Valence bonds for a Heisenberg magnet on a graph of six sites and six bonds

Site i has spin sᵢ and spin vector Sᵢ (ħ = 1). Enclose the lowest level E₀ of total spin 0, for
  (a) H = 3S₁·S₂ + S₂·S₃ + 3S₃·S₄ + 3S₃·S₅ + S₄·S₅ + 2S₅·S₆, with all spins 1/2
  (b) H = S₁·S₂ + S₂·S₃ + S₃·S₄ + S₃·S₅ + S₄·S₅ + 2S₅·S₆, with all spins 1/2
  (c) H = 3S₁·S₂ + 2S₂·S₃ + 3S₃·S₄ + 3S₃·S₅ + 2S₄·S₅ + 3S₅·S₆, with all spins 1/2
  (d) H = −S₁·S₂ − S₂·S₃ + S₃·S₄ + S₃·S₅ + S₄·S₅ + S₅·S₆, with all spins 1/2

Bounds, including those on percentages, are rounded outwards (lower ones down, upper ones up). Percentages come from the rounded numbers as printed.

(a) Let (i j) be the singlet ↑ᵢ↓ⱼ − ↓ᵢ↑ⱼ. A basis is a = (1 2)(3 4)(5 6), b = (1 6)(2 3)(4 5), c = (1 2)(3 6)(4 5), d = (1 4)(2 3)(5 6), e = (1 6)(2 5)(3 4). The operator Tᵢⱼ = ½ − 2Sᵢ·Sⱼ is 1 minus the swap, and crossed bonds reduce by (1 3)(2 4) = (1 2)(3 4) + (1 4)(2 3). It turns a, b, c, d, e into
  T₁₂: 2a, −c, 2c, −a, −a
  T₂₃: −d, 2b, −b, 2d, −b
  T₃₄: 2a, −e, −a, −a, 2e
  T₃₅: a + c, b + e, a + c, −a − b − c − e, b + e
  T₄₅: −c, 2b, 2c, −b, −b
  T₅₆: 2a, −d, −a, 2d, −a
Here H = 13/4 + K/2 with K = −3T₁₂ − T₂₃ − 3T₃₄ − 3T₃₅ − T₄₅ − 2T₅₆, and
  Ka = −19a − 2c + d
  Kb = −7b + 3c + 2d
  Kc = 2a + b − 11c
  Kd = 9a + 4b + 3c − 6d + 3e
  Ke = 5a − b − 9e

The characteristic polynomial is x⁵ + 52x⁴ + 1012x³ + 9156x² + 37860x + 55056. At x = −19.03 − u, it is −(u⁵ + 43.15u⁴ + 675.169u³ + 4546.53…u² + 11131.97…u + 12.88…), which has no zero for u ≥ 0, and at x = −19.02 it has the other sign, about 97.98. So the lowest root lies between −19.03 and −19.02. Hence −6.265 ≤ E₀ ≤ −6.26. The best single pairing, (1 2)(3 4)(5 6), has −6, so resonance supplies between 4.1% and 4.3% of E₀.

(b) Here H = 7/4 + K/2 with K = −T₁₂ − T₂₃ − T₃₄ − T₃₅ − T₄₅ − 2T₅₆, and
  Ka = −9a + d
  Kb = −5b + c + 2d
  Kc = 2a + b − 5c
  Kd = 3a + 2b + c − 6d + e
  Ke = 3a + b − 3e

The characteristic polynomial is x⁵ + 28x⁴ + 296x³ + 1468x² + 3384x + 2872. At x = −9.76 − u, it is −(u⁵ + 20.8u⁴ + 155.456u³ + 492.74…u² + 559.45…u + 3.13…), and at x = −9.75 it is about 2.42. So the lowest root lies between −9.76 and −9.75. Hence −3.13 ≤ E₀ ≤ −3.125. The best single pairing, (1 2)(3 4)(5 6), has −3, so resonance supplies between 4.0% and 4.2% of E₀.

(c) Here H = 4 + K/2 with K = −3T₁₂ − 2T₂₃ − 3T₃₄ − 3T₃₅ − 2T₄₅ − 3T₅₆, and
  Ka = −21a − c + 2d
  Kb = −11b + 3c + 3d
  Kc = 3a + 2b − 13c
  Kd = 9a + 5b + 3c − 10d + 3e
  Ke = 6a + b − 9e

The characteristic polynomial is x⁵ + 64x⁴ + 1556x³ + 17876x² + 96060x + 189576. At x = −21.91 − u, it is −(u⁵ + 45.55u⁴ + 747.521u³ + 5239.94…u² + 13258.51…u + 59.74…), and at x = −21.9 it is about 72.32. So the lowest root lies between −21.91 and −21.9. Hence −6.955 ≤ E₀ ≤ −6.95. The best single pairing, (1 2)(3 4)(5 6), has −27/4, so resonance supplies between 2.8% and 3.0% of E₀.

(d) Here H = 1/2 + K/2 with K = T₁₂ + T₂₃ − T₃₄ − T₃₅ − T₄₅ − T₅₆, and
  Ka = −3a − d
  Kb = −b − c + d
  Kc = a − b − c
  Kd = a + 2b + c + e
  Ke = −b − 3e

The characteristic polynomial is x⁵ + 8x⁴ + 20x³ + 12x² − 12x − 8 = (x + 2)(x² + 2x − 2)(x² + 4x + 2). The factor x² + 4x + 2 first vanishes at −2 − √2 ≈ −3.41 and x² + 2x − 2 first vanishes at −1 − √3 ≈ −2.73. The lowest root is −2 − √2 ≈ −3.4142. Hence E₀ = −1/2 − √2/2 ≈ −1.2071. The best single pairing, (1 2)(3 4)(5 6), has −3/4, so resonance supplies about 38% of E₀.